The Hartree–Fock weight in cytosine, from energy moments

Cytosine, C₄H₅N₃O, is the planar ring NH–C(O)–N–C(NH₂)–CH–CH, numbered 1 to 6 in that order, with O7 on C2 and N8 on C4. The ring atoms lie on a circle in the yz plane, with z pointing from its centre to N1 and numbers increasing from +z towards +y, and outside bonds are radial (120° angles within substituents). It has N1–C2 = 1.41, C2–N3 = 1.39, N3–C4 = 1.32, C4–C5 = 1.44, C5–C6 = 1.36, C6–N1 = 1.36, C2–O7 = 1.22, C4–N8 = 1.35, N–H = 1.01 and C–H = 1.09 Å. Ĥ is the Coulomb Hamiltonian of 10 π electrons (48 more are frozen) in 8 orbitals: π₁² π₂² π₃² π₄² π₅² of Hartree–Fock (RHF) in cc-pVDZ, and the 3 virtual π combinations closest to the STO-3G space. Its rounded integrals define a finite-basis problem, not the continuum one. Energies are in mEh, with totals counted from E(RHF) = −392.645 Eh. The Fock levels are π₁ −616 (28% on N1), π₂ −534 (43% on N8), π₃ −479 (36% on O7), π₄ −377 (41% on N8), π₅ −331 (30% on C5), π₆ 193 (37% on C6), π₇ 269 (38% on C2) and π₈ 427 (23% on C4). Percentages are uncertified weights of orbitals on atoms and, below, of vectors in excitations i → a of the RHF determinant (only the largest are listed).

ψ is the lowest of 1176 ¹A′ states (in Cs), with energy E₀. Bound w = |⟨Φ|ψ⟩|², for the RHF determinant Φ, from its Lanczos coefficients a_k (diagonal) and b_k, which encode its energy moments, and a sharp floor under the second level. Bounds are rounded outwards. Widths are taken from the printed bounds; other table entries, intermediate steps and diagnostics use unrounded values.

As exceptions, (V/D)², the share of the variance and the share of the slack come from the printed numbers.

The second ¹A′ level (74% π₅ → π₆), rounded down, is β = 205. A verified Cholesky factorization of Ĥ − β plus a rank-one term proves that only ψ lies below it (this step needs the whole matrix, and is not timed below). So w is Φ's whole weight below 205. These are the heaviest excitations in ψ, each with the norm V and mean energy D of its part of ĤΦ, and the first-order weight (V/D)² (all uncertified):
excitation | coupling V | energy D | (V/D)² | weight in ψ
π₄ π₅ → π₆ π₈ | 54 | 999 | 0.0029 | 0.0047
π₅² → π₇² | 56 | 781 | 0.0051 | 0.0045
π₃ π₅ → π₆ π₇ | 41 | 925 | 0.0020 | 0.0042
π₅² → π₆² | 42 | 687 | 0.0037 | 0.0034
π₄² → π₆² | 49 | 804 | 0.0037 | 0.0034

Their V² make up 21% of the variance, b₁² = 238.37². With a₁ = 0, Cantelli's inequality gives w ≥ 205²/(205² + 238.37²) ≈ 0.425. Next, a₂ = 1022.31, so the Ritz values are 511.155 ∓ √(511.155² + 238.37²) = −52.85 and 1075.16. As E₀ is below the first, averaging (Ĥ − 1075.16)² in Φ gives w ≤ (238.37² + 1075.16²)/1128.01² ≈ 0.954 (Gauss). For the other side, the pivots of the Lanczos matrix minus β start from d₁ = −205, with d₂ = 1022.31 − 205 + 238.37²/205 = 1094.5. Closing the chain with a* = β + b₂²/d₂ = 205 + 406.70²/1094.5 = 356.1 makes β an eigenvalue, with the levels −78.8, 205 and 1252.3 (Gauss–Radau) and the lowest eigenvector (1, −0.3307, 0.3092). No spectrum with these moments has less weight below β (Chebyshev–Markov–Stieltjes), so w ≥ 1/(1 + 0.3307² + 0.3092²) ≈ 0.829.

Repeating this for 10 steps (13 ms to find a_k and b_k), the lowest levels also enclose E₀ (Lehmann, Ritz). The last column uses the uncertified w = 0.92809:
k | a_k | b_k | d_k | a* | E₀ ≥ | E₀ ≤ | w ≥ | w ≤ | width/(1 − w)
1 | 0 | 238 | −205 | −72 | −277.2 | 0 | 0.425 | 1 | 8.0
2 | 1022 | 407 | 1094 | 356 | −78.9 | −52.8 | 0.829 | 0.954 | 1.7
3 | 1487 | 731 | 1130 | 678 | −64.1 | −58.3 | 0.903 | 0.940 | 0.51
4 | 1714 | 854 | 1036 | 909 | −61.6 | −59.8 | 0.920 | 0.934 | 0.19
5 | 2029 | 987 | 1120 | 1075 | −60.95 | −60.34 | 0.9253 | 0.9310 | 0.079
6 | 2162 | 1009 | 1088 | 1141 | −60.76 | −60.53 | 0.9271 | 0.9295 | 0.033
7 | 2133 | 1010 | 992 | 1232 | −60.698 | −60.617 | 0.9277 | 0.9288 | 0.015
8 | 2248 | 1076 | 1016 | 1344 | −60.680 | −60.648 | 0.92796 | 0.92842 | 0.0064
9 | 2229 | 1009 | 885 | 1355 | −60.674 | −60.662 | 0.92805 | 0.92824 | 0.0026
10 | 2125 | 1025 | 770 | 1571 | −60.6719 | −60.6678 | 0.928074 | 0.928147 | 0.0010

At k = 3, 68% of the slack is in the lower bound, whose spectrum puts 0.050 at 205. The true second level has 0.0051, and the heaviest excited levels have 0.0051 at 205 (74% π₅ → π₆), 0.0048 at 404 (37% π₂ → π₆) and 0.0035 at 759 (7.4% π₃ π₅ → π₇²), uncertified. Lowering β to 72 or −8 would leave w ≥ 0.829 or 0.522. Knowing E₀ = −60.67 would give Eckart's w ≥ 205/265.67 ≈ 0.771, and Gordon's w ≤ 1/(1 + (60.67/238.37)²) ≈ 0.940, and then [0.912, 0.932] at k = 2, [0.9246, 0.9295] at k = 3 and [0.9271, 0.9287] at k = 4.